Hydrogen in a hard sphere with an axial octupole

In atomic units and without spin, H = ½p² − 1/r + 0.4(2z³ − 3x²z − 3y²z) in the continuum ball r < 2, with ψ = 0 at its wall. Enclose E, the lowest level with L_z = 2. Levels are counted within that sector.

Bounds are rounded outwards (lower ones and floors down, upper ones up). Gaps come from the printed numbers.

Split off U = 0.4(2z³ − 3x²z − 3y²z), which is at least −6.4 in the ball. The rest separates, and local energies bound its first levels:
level | orbital | at least | with U = −6.4
1 | 3d | 3.327 | −3.073
2 | 4f | 5.342 | −1.058
3 | 5g | 7.646 | 1.246
4 | 4d | 9.314 | 2.914
5 | 6h | 10.245 | 3.845
6 | 5f | 12.631 | 6.231

Try f = r²(2 − r)Y(2, 2), where Y(ℓ, m) are normalized spherical harmonics with Condon–Shortley signs.
  (2z³ − 3x²z − 3y²z)Y(2, 2) = r³[−(4√7/21)Y(3, 2) + (10√77/231)Y(5, 2)], and ⟨r³⟩ = 168/55.
With ⟨½p²⟩ = 9/2 and ⟨1/r⟩ = 3/4, E ≤ 4.5 − 0.75 ≤ 3.750, and the variance is 9.340. Temple's bound E ≥ ⟨H⟩ − variance/(ρ − ⟨H⟩) needs a floor ρ under level 2 but above ⟨H⟩, and −1.058 is too low.

To raise it, replace U by sU − 6.4(1 − s), so that every level rises with s. A floor ρ for one level then stays valid at larger s. There, each negative root of (H − ρ)v = μ(H − ρ)²v in a basis gives a floor ρ + 1/μ for one of the levels below (Lehmann). With 105 polynomials, and each s chosen beforehand from their Ritz values:
s | floor used | new floors, from level 1 | seconds, given the matrices
0.35 | 6.231 for level 6 | −0.853, 1.188, 3.480, 5.135, 6.091 | 0.005
0.45 | 6.091 for level 5 | −0.225, 1.831, 4.115, 5.763 | 0.004
0.7 | 5.763 for level 4 | 1.329, 3.444, 5.700 | 0.004
1 | 5.700 for level 3 | 3.171, 5.385 | 0.004
With ρ = 5.385 as the floor for level 2, the single function f gives about 3.7500 − 9.340/1.635, so E ≥ −2.0. Four orthogonal functions, each normalized, do better:
function | row of H | row of H² | coefficient
r²(2 − r)Y(2, 2) | 3.7500, 1.8094, −0.6638, 0.5223 | 23.403, 50.877, −8.198, 9.630 | 50
r²(2 − r)(r − 7/5)Y(2, 2) | 1.8094, 11.1310, −0.4118, 0.4253 | 50.877, 231.512, −11.435, 14.766 | −11
r³(2 − r)Y(3, 2) | −0.6638, −0.4118, 6.1875, 0 | −8.198, −11.435, 63.594, −0.358 | 1
r⁵(2 − r)Y(5, 2) | 0.5223, 0.4253, 0, 12.5000 | 9.630, 14.766, −0.358, 265.761 | −1
That mixture has ⟨H⟩ ≈ 8650.0047/2623 ≈ 3.2978, ⟨H²⟩ ≈ 29679.445/2623 ≈ 11.315 and variance 0.440, so 3.08 ≤ E ≤ 3.30.

Lehmann's lower bound is Temple's for the best mixture. Here it and Ritz's upper bound use polynomials in r, x, y and z that vanish at the wall, and Δ ≈ 2.21 is the distance to level 2.
degree | functions | Lehmann from 5.385 | Ritz | gap/Δ | seconds, given the matrices
3 | 1 | −2.0 | 3.8 | 2.6 | 0.003
4 | 3 | 3.07 | 3.23 | 0.072 | 0.003
5 | 6 | 3.09 | 3.20 | 0.050 | 0.003
6 | 10 | 3.128 | 3.180 | 0.024 | 0.003
7 | 15 | 3.1692 | 3.1721 | 0.0013 | 0.003
9 | 28 | 3.17070 | 3.17147 | 3.5e-4 | 0.004
11 | 45 | 3.1714056 | 3.1714129 | 3.3e-6 | 0.005
13 | 66 | 3.17141213 | 3.17141248 | 1.6e-7 | 0.006
The first floor, −1.058, is below E itself.

The best function has ⟨2z³ − 3x²z − 3y²z⟩ ≈ −0.756 (f has 0), and its largest weights are 0.9395 on Y(2, 2), 0.0569 on Y(3, 2), 0.0033 on Y(5, 2), 1.9e-4 on Y(6, 2) and 8.1e-5 on Y(4, 2) (uncertified).

Scaling the applied field:
factor | steps in s | level 2's floor before | after | lower | upper
0.1 | 1 | 4.702 | 5.342 | 3.32589 | 3.32590
0.3 | 1 | 3.422 | 5.346 | 3.31302 | 3.31303
0.7 | 3 | 0.862 | 5.364 | 3.24973 | 3.24974
1 | 4 | −1.058 | 5.385 | 3.17141 | 3.17142
1.3 | 6 | −2.978 | 5.410 | 3.06911 | 3.06912